Choosing moments to bound the energy of 9,10-anthraquinodimethane in the Pariser–Parr–Pople model

The molecule is C₁₆H₁₂, with the SMILES C=C1C2=CC=CC=C2C(=C)C2=CC=CC=C12. Its 16 carbons, numbered in that order, have one π orbital each, and the 18 bonds are 1–2–…–10, 11–12–13–14–15–16, 2–16, 3–8, 9–11 and 11–16. The Hamiltonian is H = −Σ tᵢⱼhᵢⱼ + U Σ nᵢ↑nᵢ↓ + Σ Vᵢⱼ(nᵢ − 1)(nⱼ − 1), where hᵢⱼ = Σσ (c†ᵢσ cⱼσ + h.c.) hops along a bond. The hopping tᵢⱼ is 2.6 eV on 1–2 and 9–10, 2.2 eV on 2–3, 2–16, 8–9 and 9–11, and 2.4 eV on the other bonds, with U = 11.13 eV. The geometry is idealized as flat, with bonds of 1.4 Å, regular rings and radial bonds from the rings. The last sum has each pair of atoms once. At r Å apart, Vᵢⱼ is the Mataga–Nishimoto form U/(1 + Ur/14.4) rounded to 0.01 eV, which at the shortest distances gives 5.35 eV at 1.40 Å, 3.87 eV at 2.425 Å and 3.52 eV at 2.80 Å.

E₀ is the lowest energy of this finite lattice model with 16 π electrons. Which of nine families of constraints raise a lower bound on it most cheaply?

Bounds are rounded outwards (lower ones down, upper ones up). Unless stated otherwise, gaps and percentages come from the printed numbers.

The Hückel levels are ±5.845, ±4.800, ±3.921, ±3.585, ±2.400 (twice), ±1.904 and ±1.195 eV, so 16 free electrons close a shell below a gap of 2.390 eV, at a total of −52.10 eV. With the interaction, the best determinant found, which breaks spin symmetry with |n↑ − n↓| up to 0.64, gives E₀ ≤ −28.484 eV, and a matrix-product state of bond dimension 200 gives E₀ ≤ −32.209 eV. Their difference, 3.725 eV, serves as the correlation energy.

A ground state makes the matrix ⟨A†B⟩ positive semidefinite for A, B in any list of operators, and has ⟨A†(Σnᵢ − 16)⟩ = 0, so the least ⟨H⟩ under these conditions is a lower bound. The first list has 1, cᵢσ, nᵢ, nᵢ↑nᵢ↓, cᵢ↑cᵢ↓, the spins Sᵢ and their adjoints. Averaging over spin rotations, particle–hole conjugation and the four permutations of the atoms that preserve H leaves 174 unknown moments, and the bound is −52.099 eV, which up to rounding is no better than dropping the interaction. No state has the optimal moments found. They make atom 2 empty, single and double with probabilities p₀ = 0.000, p₁ = 1.000 and p₂ = 0.000, for which Cauchy–Schwarz limits √(⟨h₁₂⟩² + ⟨h₂₃⟩² + ⟨h₂,₁₆⟩²) to √(8p₁)(√p₀ + √p₂) = 0.00, yet they have √(1.713² + 0.714² + 0.714²) = 1.99.

At atom 2 the equations of motion are
  [c₂↑, H] = −2.6c₁↑ − 2.2c₃↑ − 2.2c₁₆↑ + 11.13n₂↓c₂↑ + φc₂↑,
  [n₂↓c₂↑, H] = 11.13n₂↓c₂↑ + φn₂↓c₂↑ − 2.6(n₂↓c₁↑ − S⁻₂c₁↓ + c†₁↓c₂↑c₂↓) − 2.2(n₂↓c₃↑ − S⁻₂c₃↓ + c†₃↓c₂↑c₂↓) − 2.2(n₂↓c₁₆↑ − S⁻₂c₁₆↓ + c†₁₆↓c₂↑c₂↓),
where φ = 5.35(n₁ − 1) + 5.35(n₃ − 1) + 5.35(n₁₆ − 1) + 3.87(n₄ − 1) + … is the potential of the other atoms.
They suggest some of these nine candidates, each taken together with adjoints, spin-rotated images and i ↔ j:
- Hubbard operators: nᵢ↓cᵢ↑ on the 16 atoms
- bond hops: c†ᵢσ cⱼσ′ on the 18 bonds
- spin-dressed electrons: Sᶻᵢcⱼ↑ + S⁻ᵢcⱼ↓ on the 18 bonds
- charge-dressed electrons: nᵢcⱼ↑ on the 18 bonds
- spin-dressed Hubbard operators: Sᶻᵢ(nⱼ↓ − ½)cⱼ↑ + S⁻ᵢ(nⱼ↑ − ½)cⱼ↓ on the 18 bonds
- distant hops: c†ᵢσ cₖσ′ on the 26 pairs i, k two bonds apart
- distant pairs: cᵢσ cₖσ′ on the 26 pairs i, k two bonds apart
- three-site density matrices: ρ ⪰ 0 on the 26 connected triples
- stationarity conditions: ⟨[H, A†B]⟩ = 0, true of any eigenstate, for A and B of the form cᵢ↑ or nᵢ↓cᵢ↑

Each round tries every candidate left. The table gives the share of the remaining gap that it closes, and in brackets the moments that it adds. Of those that close at least 2% and a third of the round's largest share, the best per added moment is kept. A row ends when its family is kept. We stop after six rounds. Figures for sets whose bounds aren't printed use unrounded values.

candidate | round 1 | round 2 | round 3 | round 4 | round 5 | round 6
Hubbard operators | 73% (50)
bond hops | 82% (241) | 50% (241) | 24% (234)
spin-dressed electrons | 0% (149) | 14% (207) | 28% (335) | 40% (328)
charge-dressed electrons | 50% (149) | 49% (207)
spin-dressed Hubbard operators | 0% (162) | 6% (207) | 16% (335) | 21% (335) | 10% (457) | 10% (430)
distant hops | 0% (519) | <0.1% (506) | 0% (480) | 16% (443) | 11% (424) | 10% (424)
distant pairs | 0% (288) | 0% (275) | 0% (275) | <0.1% (238) | 0% (238) | 0% (238)
three-site density matrices | 61% (245) | 29% (226) | 6% (193) | 11% (166) | 15% (140)
stationarity conditions | 0% (60) | 0% (60) | 0% (60) | 0% (60) | 0% (60) | 0% (60)

round | added | moments | largest block | seconds for the kept set | E₀ ≥ | gap/correlation energy
1 | Hubbard operators | 224 | 10 | 0.1 | −37.662 | 146%
2 | charge-dressed electrons | 431 | 20 | 0.4 | −34.983 | 74%
3 | bond hops | 665 | 20 | 1 | −34.306 | 56%
4 | spin-dressed electrons | 993 | 30 | 2.4 | −33.474 | 34%
5 | three-site density matrices | 1133 | 30 | 3.1 | −33.288 | 29%
6 | distant hops | 1557 | 30 | 6.5 | −33.181 | 26%

The spin-dressed electrons work together with the Hubbard operators: they raise the bound by under 0.001 eV in round 1, but by 0.779 eV in round 2. Once the Hubbard operators are in, the gain from bond hops falls from 16.250 eV to 2.728 eV. Leaving one family out of the final set multiplies its gap by 1.46 (Hubbard operators), 1.25 (charge-dressed electrons), 1.85 (bond hops), 1.58 (spin-dressed electrons), 1.16 (three-site density matrices) and 1.11 (distant hops).

Here are some uncertified moments of the optima found, beside the symmetry-averaged trial state's. Spin correlations are left out where the energy needn't fix them yet.

moment | round 1 | round 2 | round 6 | trial state
⟨n₁↑n₁↓⟩ | 0.104 | 0.103 | 0.118 | 0.129
⟨n₂↑n₂↓⟩ | 0.167 | 0.163 | 0.162 | 0.162
⟨n₃↑n₃↓⟩ | 0.169 | 0.161 | 0.167 | 0.175
⟨n₄↑n₄↓⟩ | 0.154 | 0.145 | 0.152 | 0.164
⟨n₅↑n₅↓⟩ | 0.155 | 0.146 | 0.152 | 0.164
⟨h₁₂⟩ | 1.457 | 1.445 | 1.488 | 1.576
⟨h₂₃⟩ | 0.782 | 0.752 | 0.690 | 0.601
⟨h₃₄⟩ | 1.162 | 1.142 | 1.146 | 1.169
⟨h₃₈⟩ | 1.073 | 1.059 | 1.083 | 1.121
⟨h₄₅⟩ | 1.268 | 1.234 | 1.224 | 1.230
⟨h₅₆⟩ | 1.212 | 1.175 | 1.175 | 1.202
⟨S₁·S₂⟩ | – | – | −0.419 | −0.449
⟨S₂·S₃⟩ | – | – | −0.094 | −0.066
⟨S₃·S₄⟩ | – | – | −0.250 | −0.239
⟨S₃·S₈⟩ | – | – | −0.214 | −0.217
⟨S₄·S₅⟩ | – | – | −0.291 | −0.269
⟨S₅·S₆⟩ | – | – | −0.270 | −0.258

With the multipliers checked in interval arithmetic, the families kept give −33.181 ≤ E₀ ≤ −32.209 eV.